Single positivity conditions for spinless fermions on a wheel with five spokes

The c are fermion operators, and n = c†c. There are N particles. Enclose the lowest eigenvalue E₀ of
  (a) H = 6n₁n₂ + 6n₁n₅ + 6n₁n₆ + 6n₂n₃ + 6n₂n₆ + 6n₃n₄ + 6n₃n₆ + 6n₄n₅ + 6n₄n₆ + 6n₅n₆ + (c†₁c₂ + c†₁c₅ + c†₁c₆ + c†₂c₃ + c†₂c₆ + c†₃c₄ + c†₃c₆ + c†₄c₅ + c†₄c₆ + c†₅c₆ + h.c.); N = 2
  (b) H = 2n₁n₂ + 4n₁n₅ + 4n₁n₆ + 4n₂n₃ + 2n₂n₆ + 2n₃n₄ + 2n₃n₆ + 4n₄n₅ + 4n₄n₆ + 4n₅n₆ − (c†₁c₂ + c†₁c₅ − c†₁c₆ − c†₂c₃ + c†₂c₆ + c†₃c₄ + c†₃c₆ + c†₄c₅ − c†₄c₆ − c†₅c₆ + h.c.); N = 4

Bounds are rounded outwards (lower ones down, upper ones up). Percentages come from the rounded numbers as printed.

(a) H is unchanged by complex conjugation and the site permutations (1 2 3 4 5) and (1 2)(3 5). Average the ground state over the group that these generate, and write ≃ between operators that then have equal means. Then H ≃ 10c†₁c₂ + 10c†₁c₆ + 30n₁n₂ + 30n₁n₆. The aim is to write this as a constant plus positive multiples of operators P with ⟨P⟩ ≥ 0. Below, |A|² is A†A. The standard conditions D, Q and G are A†A for A made of cc, c†c† and c†c, while T1 and T2 are A†A + AA† for ccc and c†cc.

With inequalities on single sites and bonds, the operators are
  P₁ = 2 − Σn ≃ 2 − 5n₁ − n₆ (mean 0)
  P₂ = n₁n₂ (D)
  P₃ = |n₁(1 − n₂) + c†₁c₂|² = n₁ + n₂ − 2n₁n₂ + (c†₁c₂ + h.c.) ≃ 2n₁ + 2c†₁c₂ − 2n₁n₂
  P₄ = n₁n₆ (D)
  P₅ = |n₁(1 − n₆) + c†₁c₆|² = n₁ + n₆ − 2n₁n₆ + (c†₁c₆ + h.c.) ≃ n₁ + n₆ + 2c†₁c₆ − 2n₁n₆
  P₆ = |2n₁(1 − n₆) + c†₁c₆|² = 4n₁ + n₆ − 5n₁n₆ + (2c†₁c₆ + h.c.) ≃ 4n₁ + n₆ + 4c†₁c₆ − 5n₁n₆
Then 7H ≃ 25P₁ + 280P₂ + 35P₃ + 290P₄ + 15P₅ + 10P₆ − 50, so E₀ ≥ −50/7 ≥ −7.1429.

Allowing triangles too, the new operators are
  P₇ = |c₁ + c₂ + c₆|² = n₁ + n₂ + n₆ + (c†₁c₂ + c†₁c₆ + c†₂c₆ + h.c.) ≃ 2n₁ + n₆ + 2c†₁c₂ + 4c†₁c₆
  P₈ = |2c₁ + 2c₂ + c₆|² = 4n₁ + 4n₂ + n₆ + (4c†₁c₂ + 2c†₁c₆ + 2c†₂c₆ + h.c.) ≃ 8n₁ + n₆ + 8c†₁c₂ + 8c†₁c₆
Then 2H ≃ 4P₁ + 66P₂ + 3P₃ + 60P₄ + 3P₇ + P₈ − 8, so E₀ ≥ −4.

For an upper bound, take the state (unnormalized; a ket lists its sites' occupations, and its own creation operators stand in the order of those sites):
  |110000⟩ − 4|101000⟩ + 4|100100⟩ − |100010⟩ + |011000⟩ − 4|010100⟩ + 4|010010⟩ + |001100⟩ − 4|001010⟩ + |000110⟩ on sites 1, 2, 3, 4, 5 and 6, with ⟨c†₁c₂⟩ = ⟨c†₁c₅⟩ = ⟨c†₂c₃⟩ = ⟨c†₃c₄⟩ = ⟨c†₄c₅⟩ = −24/85, ⟨c†₁c₆⟩ = ⟨c†₂c₆⟩ = ⟨c†₃c₆⟩ = ⟨c†₄c₆⟩ = ⟨c†₅c₆⟩ = ⟨n₁n₆⟩ = ⟨n₂n₆⟩ = ⟨n₃n₆⟩ = ⟨n₄n₆⟩ = ⟨n₅n₆⟩ = 0, ⟨n₁n₂⟩ = ⟨n₁n₅⟩ = ⟨n₂n₃⟩ = ⟨n₃n₄⟩ = ⟨n₄n₅⟩ = 1/85
This gives 10·(−24/85) = −48/17 from the hopping and 30·(1/85) = 6/17 from the interaction. So ⟨H⟩ = −42/17 ≤ −2.4705.

Hence −4 ≤ E₀ ≤ −2.4705, a gap of 54% of the energy that the trial state gains by hopping (2.824). Numerically (uncertified) E₀ ≈ −2.4721, so the lower bound has over 99% of the slack.

(b) H is unchanged by complex conjugation and the site permutation (1 4)(2 3). Average the ground state over the group that these generate, and write ≃ between operators that then have equal means. Then H ≃ −4c†₁c₂ − 4c†₁c₅ + 4c†₁c₆ + 2c†₂c₃ − 4c†₂c₆ + 2c†₅c₆ + 4n₁n₂ + 8n₁n₅ + 8n₁n₆ + 4n₂n₃ + 4n₂n₆ + 4n₅n₆.

With inequalities on single sites and bonds, the operators are
  P₁ = Σn − 4 ≃ −4 + 2n₁ + 2n₂ + n₅ + n₆ (mean 0)
  P₂ = (1 − n₁)(1 − n₂) = 1 − n₁ − n₂ + n₁n₂ (Q)
  P₃ = |n₁(1 − n₂) − c†₁c₂|² = n₁ + n₂ − 2n₁n₂ − (c†₁c₂ + h.c.) ≃ n₁ + n₂ − 2c†₁c₂ − 2n₁n₂
  P₄ = (1 − n₁)(1 − n₅) = 1 − n₁ − n₅ + n₁n₅ (Q)
  P₅ = |n₁(1 − n₅) − c†₁c₅|² = n₁ + n₅ − 2n₁n₅ − (c†₁c₅ + h.c.) ≃ n₁ + n₅ − 2c†₁c₅ − 2n₁n₅
  P₆ = n₁n₆ (D)
  P₇ = (1 − n₁)(1 − n₆) = 1 − n₁ − n₆ + n₁n₆ (Q)
  P₈ = |n₁(1 − n₆) + c†₁c₆|² = n₁ + n₆ − 2n₁n₆ + (c†₁c₆ + h.c.) ≃ n₁ + n₆ + 2c†₁c₆ − 2n₁n₆
  P₉ = |n₁(1 − n₆) + 2c†₁c₆|² = n₁ + 4n₆ − 5n₁n₆ + (2c†₁c₆ + h.c.) ≃ n₁ + 4n₆ + 4c†₁c₆ − 5n₁n₆
  P₁₀ = (1 − n₂)(1 − n₃) = 1 − n₂ − n₃ + n₂n₃ ≃ 1 − 2n₂ + n₂n₃ (Q)
  P₁₁ = |n₂(1 − n₃) + c†₂c₃|² = n₂ + n₃ − 2n₂n₃ + (c†₂c₃ + h.c.) ≃ 2n₂ + 2c†₂c₃ − 2n₂n₃
  P₁₂ = (1 − n₂)(1 − n₆) = 1 − n₂ − n₆ + n₂n₆ (Q)
  P₁₃ = |n₂(1 − n₆) − 2c†₂c₆|² = n₂ + 4n₆ − 5n₂n₆ − (2c†₂c₆ + h.c.) ≃ n₂ + 4n₆ − 4c†₂c₆ − 5n₂n₆
  P₁₄ = n₅n₆ (D)
  P₁₅ = (1 − n₅)(1 − n₆) = 1 − n₅ − n₆ + n₅n₆ (Q)
  P₁₆ = |n₅(1 − n₆) + 2c†₅c₆|² = n₅ + 4n₆ − 5n₅n₆ + (2c†₅c₆ + h.c.) ≃ n₅ + 4n₆ + 4c†₅c₆ − 5n₅n₆
Then 2H ≃ 24P₁ + 16P₂ + 4P₃ + 24P₄ + 4P₅ + 6P₆ + 19P₇ + 2P₈ + P₉ + 12P₁₀ + 2P₁₁ + 18P₁₂ + 2P₁₃ + 8P₁₄ + 5P₁₅ + P₁₆ + 2, so E₀ ≥ 1.

Allowing triangles too, the new operators are
  P₁₇ = n₁n₂n₆ + (1 − n₁)(1 − n₂)(1 − n₆) = 1 − n₁ − n₂ − n₆ + n₁n₂ + n₁n₆ + n₂n₆ (T1)
  P₁₈ = |2c†₁ + c†₅ − c†₆|² = 6 − 4n₁ − n₅ − n₆ − (2c†₁c₅ − 2c†₁c₆ − c†₅c₆ + h.c.) ≃ 6 − 4n₁ − n₅ − n₆ − 4c†₁c₅ + 4c†₁c₆ + 2c†₅c₆
  P₁₉ = n₁n₅n₆ + (1 − n₁)(1 − n₅)(1 − n₆) = 1 − n₁ − n₅ − n₆ + n₁n₅ + n₁n₆ + n₅n₆ (T1)
  P₂₀ = |c†₂ + c†₃ + c†₆|² = 3 − n₂ − n₃ − n₆ − (c†₂c₃ + c†₂c₆ + c†₃c₆ + h.c.) ≃ 3 − 2n₂ − n₆ − 2c†₂c₃ − 4c†₂c₆
  P₂₁ = |c₂ + c₃ − 2c₆|² = n₂ + n₃ + 4n₆ + (c†₂c₃ − 2c†₂c₆ − 2c†₃c₆ + h.c.) ≃ 2n₂ + 4n₆ + 2c†₂c₃ − 8c†₂c₆
Then 6H ≃ 54P₁ + 24P₂ + 12P₃ + 24P₄ + 42P₁₀ + 9P₁₁ + 24P₁₇ + 6P₁₈ + 24P₁₉ + 4P₂₀ + P₂₁ + 30, so E₀ ≥ 5.

For an upper bound, fill the orthogonal orbitals (−1, 0, 0, 1, 0, 0), (0, −1, 1, 0, 0, 0), (1, 4, 4, 1, −1, 2) and (2, 0, 0, 2, 2, −1). Then γᵢⱼ = ⟨c†ᵢcⱼ⟩ is the sum of vᵢvⱼ/|v|² over the orbitals v, so γ₁₁ = γ₄₄ = 5/6, γ₂₂ = γ₃₃ = 71/78, γ₅₅ = 1/3, γ₆₆ = 7/39, γ₁₂ = γ₃₄ = 4/39, γ₁₅ = γ₄₅ = 11/39, γ₁₆ = γ₄₆ = −4/39, γ₂₃ = −7/78, γ₂₆ = γ₃₆ = 8/39, γ₅₆ = −8/39. By Wick's theorem, ⟨nᵢnⱼ⟩ = γᵢᵢγⱼⱼ − γᵢⱼ², so ⟨n₁n₂⟩ = ⟨n₃n₄⟩ = 1517/2028, ⟨n₁n₅⟩ = ⟨n₄n₅⟩ = 67/338, ⟨n₁n₆⟩ = ⟨n₄n₆⟩ = 47/338, ⟨n₂n₃⟩ = 32/39, ⟨n₂n₆⟩ = ⟨n₃n₆⟩ = 41/338, ⟨n₅n₆⟩ = 3/169. This gives −4·(4/39) − 4·(11/39) + 4·(−4/39) + 2·(−7/78) − 4·(8/39) + 2·(−8/39) = −131/39 from the hopping and 4·(1517/2028) + 8·(67/338) + 8·(47/338) + 4·(32/39) + 4·(41/338) + 4·(3/169) = 4831/507 from the interaction. So ⟨H⟩ = 3128/507 ≤ 6.1697.

Hence 5 ≤ E₀ ≤ 6.1697, a gap of 35% of the energy that the trial state gains by hopping (3.359). Numerically E₀ ≈ 6.1231, so the lower bound has 96% of the slack.